Ground state of 4 logarithmic charges on the real line beside 1 fixed charge

4 classical unit charges move on the real line, with the pair energy −ln|x − x′|. Each also has the energy U(x) = x²/2 − x − 5 ln|x|, from a displaced harmonic trap and a charge 5 fixed at 0. Find the lowest energy E₀, and how many charges lie on each side of 0.

Bounds, including the cost of any other n, are rounded outwards (lower ones down, upper ones up). Gaps come from the printed bounds.

With the order fixed, and the number n of charges left of 0, every term is convex, so the energy lies above its tangent plane and a stationary point is that sector's minimum. Following Stieltjes, let y = Π(x − x_i). The force on x_i from the other mobile charges is y″/(2y′), and must equal U′ = x − 1 − 5/x. So xy″ + (−2x² + 2x + 10)y′ vanishes at all 4 zeros of y, and is a multiple of y. The leading power fixes the factor as −8x + λ, with λ still free.

Moving −8xy to the left leaves a tridiagonal eigenvalue problem for λ:
1 ↦ 8x
x ↦ 6x² + 2x + 10
x² ↦ 4x³ + 4x² + 22x
x³ ↦ 2x⁴ + 6x³ + 36x²
x⁴ ↦ 8x⁴ + 52x³
The leading minors of λ minus this matrix, by the three-term recursion, are
λ
λ² − 2λ − 80
λ³ − 6λ² − 204λ + 320
λ⁴ − 12λ³ − 312λ² + 1832λ + 9600
λ⁵ − 20λ⁴ − 320λ³ + 4952λ² + 16160λ − 110080

The last has 5 real roots. Each gives a y with a different n, as isolating its zeros in interval arithmetic shows, so every sector is covered. Σx and E use the unrounded zeros.
λ | Σx | zeros | n | E, at least
−15.367 | 11.683 | 1.686, 2.479, 3.294, 4.225 | 0 | −14.6123
−5.876 | 6.938 | −2.049, 2.056, 2.97, 3.961 | 1 | −15.350264
3.748 | 2.126 | −2.475, −1.558, 2.524, 3.634 | 2 | −12.3798
13.63 | −2.815 | −2.793, −1.954, −1.236, 3.168 | 3 | −5.7407
23.864 | −7.932 | −3.06, −2.263, −1.602, −1.006 | 4 | 4.7337
Each sector attains its E, so −15.350264 ≤ E₀ ≤ −15.350263, with n = 1. Any other n costs at least 0.73 more. For n = 1, y ≈ x⁴ − 6.938x³ + 7.598x² + 29.12x − 49.56.

Cluster bounds, for comparison. Averaging over all subsets of m charges, E is 12/(m(m − 1)) times the mean energy of a subset in the weaker field tU, with t = (m − 1)/3. The same equation gives a subset's minimum. The last column is the gap per pair, relative to the unit coupling.
m | t | best positions | minimum | factor | lower bound | gap
2 | 1/3 | 1.966, 3.869 | −2.83104 | 6 | −16.987 | 27%
3 | 2/3 | −2.046, 2.357, 3.713 | −7.99467 | 2 | −15.990 | 11%